How much charge puts FB¹³⁺'s 1sσ level at −78.125?

An electron in ℝ³ has H = −½Δ − λ(9/r_A + 5/r_B) in atomic units, with A and B fixed 0.08 apart. 1sσ is the lowest level with axial angular momentum 0. We enclose the coupling λ at which its energy is −78.125.

Bounds are rounded outwards (lower ones down, upper ones up), and the denominator ⟨P·WP⟩ is rounded down. Gaps come from the printed bounds.

Put ξ = (r_A+r_B)/0.08, η = (r_B−r_A)/0.08 and ψ = e^(−0.5ξ)P(ξ,η). Times 2r_Ar_B, the equation becomes LP = λWP, with W = 1.12ξ + 0.32η ≥ 0.8 and
LP = −(ξ²−1)(P_ξξ − P_ξ) − 2ξ(P_ξ − 0.5P) − (1−η²)(P_ηη − 0.25P) + 2ηP_η.
L is symmetric for the weight e^(−ξ), under which ξ and η are independent, with ⟨ξ⟩ = 2, ⟨ξ²⟩ = 5, ⟨ξ³⟩ = 16, ⟨ξ⁴⟩ = 65, ⟨η²⟩ = 1/3, ⟨η⁴⟩ = 1/5, ⟨η⁶⟩ = 1/7 and ⟨η⁸⟩ = 1/9.

λ is the lowest eigenvalue of this problem, and Temple's bound needs a floor ρ under the second. The values of 1/λ are the eigenvalues of the attraction relative to −½Δ + 78.125. For one charge Z they are (2/25)Z times 1 (once), 1/2, 1/3, …, from hydrogen's levels at m = 0. By Weyl's inequality, the sum's second is at most A's second plus B's first. So 1/λ₂ ≤ (18/25)(1/2) + (2/5)(1), and ρ = 25/19 will do. Adding the two top ones already gives λ ≥ 25/28.

L acts as
L(1) = 0.25 + ξ − 0.25η²,
L(η) = 2.25η + ξη − 0.25η³,
L(η²) = −2 + 6.25η² + ξη² − 0.25η⁴,
L(ξ) = −1 − 1.75ξ + 2ξ² − 0.25ξη²,
so P = 54 + ξ + 9η + 3η² has LP = 6.5 + 52.25ξ + 20.25η + 2ξ² + 9ξη + 5.25η² + 2.75ξη² − 2.25η³ − 0.75η⁴ and WP = 60.48ξ + 17.28η + 1.12ξ² + 10.4ξη + 2.88η² + 3.36ξη² + 0.96η³.
Then ⟨P·LP⟩/⟨P·WP⟩ ≈ 7271.262/7583.168, the mean, is between 0.95886 and 0.95887, so λ ≤ 0.95887. The residual f = LP − 0.96WP is
6.5 − 5.8108ξ + 3.6612η + 0.9248ξ² − 0.984ξη + 2.4852η² − 0.4756ξη² − 3.1716η³ − 0.75η⁴.
Averaged over η, f² is about 53.095 − 87.010ξ + 49.253ξ² − 11.041ξ³ + 0.85526ξ⁴, and its exact coefficients give ⟨f²⟩ ≤ 4.28. The variance is at most ⟨f²/W⟩/⟨P·WP⟩, and W ≥ 0.8 puts that under 4.28/(0.8×7583.168) ≤ 0.000706. Temple's bound, mean − variance/(ρ − mean), is λ ≥ 0.95886 − 0.000706/(25/19 − 0.95887) ≥ 0.9568.

Goerisch's device recovers what W ≥ 0.8 wastes: for any polynomial w, ⟨f²/W⟩ ≤ 2⟨fw⟩ − ⟨Ww²⟩ + ⟨(f−Ww)²⟩/0.8. From 5.35 at w = 0, the best w of degrees (0,1) in ξ and η gives 5.09 (λ ≥ 0.95697), (1,2) gives 3.76 (λ ≥ 0.95747), (1,4) gives 3.60 (λ ≥ 0.95752), (2,6) gives 2.18 (λ ≥ 0.95805) and (4,8) gives 1.57 (λ ≥ 0.95827).

At w = 0, dropping any term but the 54 from 54 + ξ + 9η + 3η² leaves [0.911, 0.967] without 9η, [0.945, 0.960] without 3η² and [0.9505, 0.9595] without ξ.

Lehmann's method maximizes Temple's bound over all P of given degrees in ξ and η, still with ρ = 25/19. The small w has the same degrees as P, and the large w, which the gap refers to, one more in ξ and two more in η. Each row raises whichever degree turns out to help more.
degrees | λ ≥ (small w) | λ ≥ (large w) | λ ≤ | gap/λ | time
(0,0) | 0.901 | 0.935 | 0.968 | 3.4% | 2 ms
(0,1) | 0.9419 | 0.9510 | 0.9601 | 0.95% | 3 ms
(0,2) | 0.9531 | 0.9560 | 0.9595 | 0.37% | 4 ms
(1,2) | 0.95762 | 0.95815 | 0.95886 | 0.074% | 10 ms
(2,2) | 0.95841 | 0.95858 | 0.95881 | 0.024% | 30 ms
(3,2) | 0.958610 | 0.958699 | 0.958797 | 0.010% | 40 ms
(3,3) | 0.958705 | 0.958740 | 0.958795 | 0.0057% | 60 ms
(4,3) | 0.958761 | 0.958773 | 0.958793 | 0.0021% | 0.1 s
(5,3) | 0.9587800 | 0.9587847 | 0.9587923 | 0.00079% | 0.2 s

By scaling, charges 9 and 5 at the distance 0.08λ have the energy (−78.125)/λ². By the virial theorem, distance times energy falls as they part, so FB¹³⁺ at 0.08 has 1sσ below (−78.125)/0.958793 ≤ −81.48.